Building the Kantorovich potential of four electrons on 9 sites of a kagome lattice

A finite lattice model has four electrons, at most one per site. Along two unit vectors at 60°, the sites are A (1,0), B (2,0), C (2,1), D (0,2), E (1,2), F (2,2), G (3,2), H (0,3), J (2,3):

  A B
     C
  D E F G
   H   J

The softened Coulomb pair energy 300/√(r² + 9) is rounded to w = 95, 87, 83, 75, 71, 65, 64 at squared distances r² = 1, 3, 4, 7, 9, 12, 13. The mean occupations are ρ = A 0.7, B 0.2, C 0.3, D 0.6, E 0.2, F 0.6, G 0.5, H 0.2, J 0.7. A plan is a mixture of configurations (lists of occupied sites) with these means, and V is the least mean repulsion of any plan. No quantum state with these occupations has less.

The pair energies are
   B  C  D  E  F  G  H  J
A 95 87 87 83 75 65 75 64
B    95 83 87 83 75 75 71
C       87 95 95 87 83 83
D          95 83 71 95 75
E             95 83 95 87
F                95 87 95
G                   75 95
H                      83

Given any potential u on the sites, call a configuration's repulsion minus its sum of u its net energy. If c is the lowest of the 126 net energies, averaging gives V ≥ c + Σ u_i ρ_i. Start from the Hartree potential Σ_{j≠i} w_ij ρ_j, rounded: u = A 251, B 314, C 326, D 279, E 339, F 298, G 284, H 316, J 267. The lowest is BCEH, with c = 530 − 314 − 326 − 339 − 316 = −765, so V ≥ −765 + 1142.4 = 377.4.

If every lowest configuration has at most k electrons in a set S, but ρ(S) > k, raising u on S by δ gains δ(ρ(S) − k), until a fuller configuration ties. Each step scans many sets for an S with a large gain. It lists the configurations that are lowest, then one that ties with them soonest and its present net energy. A site written twice counts double, and is raised by 2δ.
1. S = AD has ρ = 1.3 but gets none from BCEH. BDEG has 1 there, at 494 − 314 − 279 − 339 − 284 = −722, so δ = 43. Now u = (294, 314, 326, 322, 339, 298, 284, 316, 267), c = −765, V ≥ 433.3.
2. S = FGJ has ρ = 1.8 but gets at most 1 from BCEH, BDEG. BDFG has 2 there, at 490 − 314 − 322 − 298 − 284 = −728, so δ = 37. Now u = (294, 314, 326, 322, 339, 335, 321, 316, 304), c = −802, V ≥ 462.9.
3. S = CJ has ρ = 1 but gets none from BDEG, BDFG. BDGJ has 1 there, at 470 − 314 − 322 − 321 − 304 = −791, so δ = 11. Now u = (294, 314, 337, 322, 339, 335, 321, 316, 315), c = −802, V ≥ 473.9.
4. S = ACFJ has ρ = 2.3 but gets at most 1 from BDEG, BDFG, BDGJ. CDFG has 2 there, at 518 − 337 − 322 − 335 − 321 = −797, so δ = 5. Now u = (299, 314, 342, 322, 339, 340, 321, 316, 320), c = −807, V ≥ 480.4.
5. S = AEFHJ has ρ = 2.4 but gets 1 from BDFG, BDGJ, CDFG, CDGJ. ACGH has 2 there, at 472 − 299 − 342 − 321 − 316 = −806, so δ = 1. Now u = (300, 314, 342, 322, 340, 341, 321, 317, 321), c = −808, V ≥ 481.8.
6. S = AEJ has ρ = 1.6 but gets at most 1 from ACGH, ADFG, BDFG, BDFJ, BDGJ, CDFG, CDFJ, CDGJ. ADGJ has 2 there, at 457 − 300 − 322 − 321 − 321 = −807, so δ = 1. Now u = (301, 314, 342, 322, 341, 341, 321, 317, 322), c = −809, V ≥ 482.4.
7. S = AEFHJ has ρ = 2.4 but gets at most 2 from ACGH, ADFG, ADGJ, BDFJ, BDGJ, CDFJ, CDGJ. AEFG has 3 there, at 496 − 301 − 341 − 341 − 321 = −808, so δ = 1. Now u = (302, 314, 342, 322, 342, 342, 321, 318, 323), c = −811, V ≥ 482.8.
8. S = AABCDEFHJ has ρ = 4.2 but gets 4 from ACGH, ADFG, ADGJ, AEFG, AEGJ, AFGH, BDFJ, CDFJ. ACEJ has 5 there, at 499 − 302 − 342 − 342 − 323 = −810, so δ = 1. Now u = (304, 315, 343, 323, 343, 343, 321, 319, 324), c = −815, V ≥ 483.

The lowest configurations can now be mixed into ρ, and such a plan attains the bound:
probability | configuration | repulsion | sum of u
0.3 | ADFG | 87 + 75 + 65 + 83 + 71 + 95 = 476 | 1291
0.2 | ACHJ | 87 + 75 + 64 + 83 + 83 + 83 = 475 | 1290
0.2 | AEGJ | 83 + 65 + 64 + 83 + 87 + 95 = 477 | 1292
0.2 | BDFJ | 83 + 83 + 71 + 83 + 75 + 95 = 490 | 1305
0.1 | CDFJ | 87 + 95 + 83 + 83 + 75 + 95 = 518 | 1333
Hence V = 0.3·476 + 0.2·475 + 0.2·477 + 0.2·490 + 0.1·518 = 483, which is 88.67 below the mean field, Σ_{i<j} w_ij ρ_i ρ_j = 571.67. Relative to that 88.67, the gap was 119% initially, 23% after step 2, 2.9% after step 4, 0.68% after step 6 and 0.23% after step 7.